Masses 1, 4, 4 and 10 with charges 1, 2, 2 and 3 in a 2D trap, at coupling 0.2

In the 2D continuum (ħ = 1), with no exchange symmetry imposed,
H = p₁²/2 + p₂²/8 + p₃²/8 + p₄²/20 + r₁²/2 + r₂² + r₃² + 3r₄²/2 + 0.4/r₁₂ + 0.4/r₁₃ + 0.6/r₁₄ + 0.8/r₂₃ + 1.2/r₂₄ + 1.2/r₃₄.
Bound the lowest energy E.

Final and intermediate bounds are rounded outwards (lower ones down, upper ones up), with their coefficients rounded in the safe direction. Gaps come from the printed bounds.

1. No repulsion. Dropping the positive repulsion leaves independent oscillators, so E ≥ (1 + √2/2 + √2/2 + √30/10) ≥ 2.961.

2. Tangents. By convexity in r², g/r ≥ 3g/(2d) − gr²/(2d³):
d = 1.5: 0.4/r₁₂ ≥ 0.4 − 0.119r₁₂²/2
d = 1.5: 0.4/r₁₃ ≥ 0.4 − 0.119r₁₃²/2
d = 1.4: 0.6/r₁₄ ≥ 0.6428 − 0.219r₁₄²/2
d = 1.3: 0.8/r₂₃ ≥ 0.9230 − 0.365r₂₃²/2
d = 1.2: 1.2/r₂₄ ≥ 1.5 − 0.695r₂₄²/2
d = 1.2: 1.2/r₃₄ ≥ 1.5 − 0.695r₃₄²/2
The potential is then at least 5.3658 + Σ Kᵢⱼrᵢ·rⱼ/2, with K = [0.543, 0.119, 0.119, 0.219; 0.119, 0.821, 0.365, 0.695; 0.119, 0.365, 0.821, 0.695; 0.219, 0.695, 0.695, 1.391].

3. A sum of squares. For symmetric B and the mass matrix M, Σ ‖(∇ⱼ + (Br)ⱼ)ψ‖²/(2mⱼ) ≥ 0 says that the kinetic energy plus r·BM⁻¹Br/2 is at least Σ Bᵢᵢ/mᵢ. B = [0.72, 0.09, 0.09, 0.18; 0.09, 1.67, 0.35, 0.83; 0.09, 0.35, 1.67, 0.83; 0.18, 0.83, 0.83, 3.16] leaves
K − BM⁻¹B = [0.01731, −0.00619, −0.00619, −0.00483; −0.00619, 0.01616, −0.00424, −0.00263; −0.00619, −0.00424, 0.01616, −0.00263; −0.00483, −0.00263, −0.00263, 0.01559],
which is diagonally dominant, hence nonnegative. Dropping it, E ≥ 5.3658 + (0.72 + 1.67/4 + 1.67/4 + 3.16/10) ≥ 7.236.

4. A Gaussian trial state. In exp(−r·Cr/20), ⟨pᵢ²⟩ = Cᵢᵢ/10, and each Cartesian component has the covariance 5C⁻¹. A component of rᵢⱼ has the variance σ² = 5(C⁻¹ᵢᵢ + C⁻¹ⱼⱼ − 2C⁻¹ᵢⱼ), and ⟨1/rᵢⱼ⟩ = √(π/2)/σ. Take C = [6, 1, 1, 2; 1, 14, 5, 9; 1, 5, 14, 9; 2, 9, 9, 27], whose leading minors are 6, 83, 1008, 18432, with C⁻¹ = [3159, −81, −81, −180; −81, 1735, −313, −468; −81, −313, 1735, −468; −180, −468, −468, 1008]/18432.
Kinetic energy: 0.05(6 + 14/4 + 14/4 + 27/10) = 0.785
Trap: 5(3159 + 2·1735 + 2·1735 + 3·1008)/18432 ≤ 3.5599
Repulsion: √(1843.2π)·(0.4/√5056 + 0.4/√5056 + 0.6/√4527 + 0.8/√4096 + 1.2/√3679 + 1.2/√3679) ≤ 5.4970
So E ≤ 0.785 + 3.5599 + 5.4970 ≤ 9.842.

Result: 7.236 ≤ E ≤ 9.842. The gap is 37.9% of the trial energy's rise above step 1, 6.881.

Second case. With no exchange symmetry imposed,
H = p₁²/2 + p₂²/8 + p₃²/8 + p₄²/20 + r₁²/2 + r₂² + r₃² + 3r₄²/2 + 1/r₁₂ + 1/r₁₃ + 1.5/r₁₄ + 2/r₂₃ + 3/r₂₄ + 3/r₃₄.

1. No repulsion. Dropping the positive repulsion leaves independent oscillators, so E ≥ (1 + √2/2 + √2/2 + √30/10) ≥ 2.96.

2. Tangents. By convexity in r², g/r ≥ 3g/(2d) − gr²/(2d³):
d = 1.8: 1/r₁₂ ≥ 0.833 − 0.172r₁₂²/2
d = 2: 1/r₁₃ ≥ 0.75 − 0.125r₁₃²/2
d = 1.7: 1.5/r₁₄ ≥ 1.323 − 0.306r₁₄²/2
d = 1.6: 2/r₂₃ ≥ 1.875 − 0.489r₂₃²/2
d = 1.6: 3/r₂₄ ≥ 2.812 − 0.733r₂₄²/2
d = 1.6: 3/r₃₄ ≥ 2.812 − 0.733r₃₄²/2
The potential is then at least 10.405 + Σ Kᵢⱼrᵢ·rⱼ/2, with K = [0.397, 0.172, 0.125, 0.306; 0.172, 0.606, 0.489, 0.733; 0.125, 0.489, 0.653, 0.733; 0.306, 0.733, 0.733, 1.228].

3. A sum of squares. B = [0.61, 0.14, 0.08, 0.29; 0.14, 1.26, 0.59, 0.96; 0.08, 0.59, 1.36, 0.95; 0.29, 0.96, 0.95, 2.61] leaves
K − BM⁻¹B = [0.00999, 0.00286, 0.0008, 0.00081; 0.00286, 0.010315, 0.00015, −0.000685; 0.0008, 0.00015, 0.006925, −0.00275; 0.00081, −0.000685, −0.00275, 0.006665],
which is diagonally dominant, hence nonnegative. Dropping it, E ≥ 10.405 + (0.61 + 1.26/4 + 1.36/4 + 2.61/10) ≥ 11.93.

4. A Gaussian trial state. Take C = [7, 1, 0, 2; 1, 11, 7, 10; 0, 7, 12, 11; 2, 10, 11, 25], whose leading minors are 7, 76, 569, 7249, with C⁻¹ = [1084, −93, 167, −123; −93, 1205, −449, −277; 167, −449, 1196, −360; −123, −277, −360, 569]/7249.
Kinetic energy: 0.05(7 + 11/4 + 12/4 + 25/10) ≤ 0.763
Trap: 5(1084 + 2·1205 + 2·1196 + 3·569)/7249 ≤ 5.238
Repulsion: √(724.9π)·(1/√2475 + 1/√1946 + 1.5/√1899 + 2/√3299 + 3/√2328 + 3/√2485) ≤ 11.185
So E ≤ 0.763 + 5.238 + 11.185 ≤ 17.19.

Result: 11.93 ≤ E ≤ 17.19. The gap is 37.0% of the trial energy's rise above step 1, 14.23.